Ground-state bootstrap of two coupled Kerr oscillators with one-photon driving

Bosonic modes a and b have, with no cut-off on the number of quanta,
  H = a†²a² − 3a†a + 0.5b†²b² + 2b†b + 3(b† + b) − 0.5(a†b† + ab).
Bound its lowest eigenvalue E₀ on both sides.

Bounds, including derived ones, are rounded outwards (lower ones down, upper ones up). Widths and growth factors come from the printed numbers, and keep two significant digits.

Means are taken in a ground state, averaged over complex conjugation, so they are real. The equations of motion are
  [a, H] = 2a†a² − 3a − 0.5b†
  [b, H] = b†b² − 0.5a† + 2b + 3
Stationarity, ⟨[O, H]⟩ = 0, gives
  O = a: 2⟨a†a²⟩ − 3⟨a⟩ − 0.5⟨b⟩ = 0
  O = b: ⟨b†b²⟩ − 0.5⟨a⟩ + 2⟨b⟩ + 3 = 0
  O = a²: 4⟨a†a³⟩ − 4⟨a²⟩ − ⟨b†a⟩ = 0
  O = a†b: −2⟨a†b†a²⟩ + ⟨b†²ab⟩ − 0.5⟨a²⟩ + 5⟨b†a⟩ + 0.5⟨b²⟩ + 3⟨a⟩ = 0
  O = ab: 2⟨a†a²b⟩ + ⟨b†ab²⟩ − 0.5⟨a†a⟩ − ⟨ab⟩ − 0.5⟨b†b⟩ + 3⟨a⟩ − 0.5 = 0
No operator lowers the ground energy, so ⟨O†[H, O]⟩ ≥ 0:
  O = a: −2⟨a†²a²⟩ + 3⟨a†a⟩ + 0.5⟨ab⟩ ≥ 0
  O = a†: 2⟨a†²a²⟩ + ⟨a†a⟩ − 0.5⟨ab⟩ − 3 ≥ 0
  O = b: −⟨b†²b²⟩ + 0.5⟨ab⟩ − 2⟨b†b⟩ − 3⟨b⟩ ≥ 0
  O = b†: ⟨b†²b²⟩ − 0.5⟨ab⟩ + 4⟨b†b⟩ + 3⟨b⟩ + 2 ≥ 0
  O = a†a: 0.5⟨ab⟩ ≥ 0
  O = a†b: 2⟨a†²b†a²b⟩ − ⟨a†b†²ab²⟩ + 0.5⟨a†a²b⟩ − ⟨a†b†ab⟩ − 0.5⟨b†ab²⟩ − ⟨b†²b²⟩ − 3⟨a†ab⟩ + ⟨ab⟩ − 5⟨b†b⟩ − 3⟨b⟩ ≥ 0

For a short certificate, H equals −8.7 + v†Gv, where the positive pivots of G's Gaussian elimination show that it is a sum of squares:
  v = (b†b, a†a, b, a, b†, a†, 1), G = [0.5, 0, −0.4076, −0.06515, 0.4076, 0.06515, −0.6581; 0, 1, −0.131, −0.2368, 0.131, 0.2368, −2.144; −0.4076, −0.131, 2.4033, −0.027, 0, −0.3882, 3.043; −0.06515, −0.2368, −0.027, 0.1455, −0.1118, 0, 0.6007; 0.4076, 0.131, 0, −0.1118, 0.4129, 0.027, −0.4506; 0.06515, 0.2368, −0.3882, 0, 0.027, 0.1425, −0.8375; −0.6581, −2.144, 3.043, 0.6007, −0.4506, −0.8375, 8.1446], pivots ≈ 0.50, 1.0, 2.1, 0.075, 0.0030, 0.0020, 0.044
So E₀ ≥ −8.7.

By themselves, squares O†O with O above degree 2 add nothing, since their leading terms can't cancel. They count in the rows that impose both ⟨O†O⟩ ≥ 0 and ⟨O†[H, O]⟩ ≥ 0. The table has the least and greatest ⟨H⟩ that the constraints allow, for all O up to a degree, from exactly checked semidefinite duals. The width between them is relative to 1.41, the best upper bound's gain over the best coherent state, whose energy is about −7.095.

constraints | free moments | lower | upper | width | seconds
squares only | 37 | −8.524 | none | — | 0.05
both, degree 2 | 51 | −8.521 | −6.46 | 1.5 | 0.2
both, degree 3 | 120 | −8.504745 | −8.476 | 0.020 | 2
both, degree 4 | 228 | −8.50471191 | −8.50471189 | 1.4×10⁻⁸ | 30

A trial state with 30 oscillator states a mode gives E₀ ≤ −8.50471189. With constraints left out at degree 3, each bound's distance from the opposite end of the best interval, [−8.50471191, −8.50471189], grows by the factor in brackets:

restriction | lower | upper
O above degree 2 only annihilates | −8.5111 (×190) | −6.95 (×54)
O above degree 2 has at most one creation operator | −8.5082 (×110) | −7.74 (×27)
no O above degree 2 mixes modes | −8.5062 (×45) | −8.38 (×4.3)
⟨O†[H, O]⟩ ≥ 0 only to degree 2, stationarity kept | −8.5062 (×45) | −7.81 (×24)
⟨O†O⟩ only to degree 2 | −8.5076 (×87) | −8.439 (×2.3)

With ⟨H⟩ at most the trial state's energy, the constraints bound other means, beside uncertified values.

mean of | certified at degree 3 | an optimum with squares only
a†a | [2.1366, 2.1386] | 2.14
b†b | [1.30102, 1.30118] | 1.30
a†²a² | [2.8021, 2.8083] | 2.79
a† + a | [−2.2764, −2.2748] | −2.26
a†² + a² | [1.41376, 1.41436] | 1.27
a†b + b†a | [2.3814, 2.3831] | 2.35
a†b† + ab | [2.8974, 2.8990] | 2.89
a†b†ab | [2.9188, 2.9212] | 2.92

The best coherent state, rounded to a = −1.3 and b = −1.1, gives E₀ ≤ −7.091. On the Fock states |2, 0⟩, |2, 1⟩, |2, 2⟩, |3, 1⟩, |3, 2⟩,
  H = [−4, 3, 0, −0.5√3, 0; 3, −2, 3√2, 0, −0.5√6; 0, 3√2, 1, 0, 0; −0.5√3, 0, 0, −1, 3√2; 0, −0.5√6, 0, 3√2, 2],
and the vector (−0.97, 1, −0.51, −0.31, 0.27) gives E₀ ≤ −7.3. The ratio ⟨a†²a²⟩/⟨a†a⟩² is in [0.6126, 0.6152], so the number distribution is narrower than Poisson's. The covariance of a†a and b†b is positive, in [0.1360, 0.1415].